A separable force with a repulsive part

An s wave u(r), with u(0) = 0, has the energy ∫u′² − g(∫Au)² + h(∫Bu)², where A = e^(−r/2) − e^(−r), B = e^(−2r), g = 36 and h = 100. Enclose its lowest energy E₀.

Bounds are rounded outwards (lower ones down, upper ones up), and the test's values are rounded towards 1. Gaps and percentages come from the rounded numbers as printed.

Dropping both positive terms, E₀ ≥ −g∫A² = −36(1 − 2/3 − 2/3 + 1/2) = −6. To keep the kinetic energy, let [·, ·] be the form of the inverse of κ² − d²/dr², so that [e^(−ar), e^(−br)] = 1/((a + b)(a + κ)(b + κ)). By Cauchy–Schwarz, E₀ ≥ −κ² exactly when g([A, A] − [A, B]²/(1/h + [B, B])) ≤ 1.

Without the repulsion, κ = 5/2 passes, as g[A, A] = 36(1/9 − 4/63 − 4/63 + 2/49) = 44/49 ≤ 1. So E₀ ≥ −25/4.

At κ = 7/3, [A, A] = 36/289 − 6/85 − 6/85 + 9/200 = 1641/57800, [A, B] = 36/1105 − 3/130 = 21/2210 and [B, B] = 9/676. The test gives 36(1641/57800 − (21/2210)²/(197/8450)) ≤ 0.89, so E₀ ≥ −49/9.

At κ = 2, [A, A] = 4/25 − 4/45 − 4/45 + 1/18 = 17/450, [A, B] = 1/25 − 1/36 = 11/900 and [B, B] = 1/64. The test gives 36(17/450 − (11/900)²/(41/1600)) ≥ 1.15, so E₀ < −4.

So −5.45 ≤ E₀ ≤ −4.00, a gap of 31% of the binding energy. Numerically (uncertified) E₀ ≈ −4.712. On the same scale the lower bounds −6.00, −6.25 and −5.45 miss it by 27%, 33% and 16%, and the upper by 15%.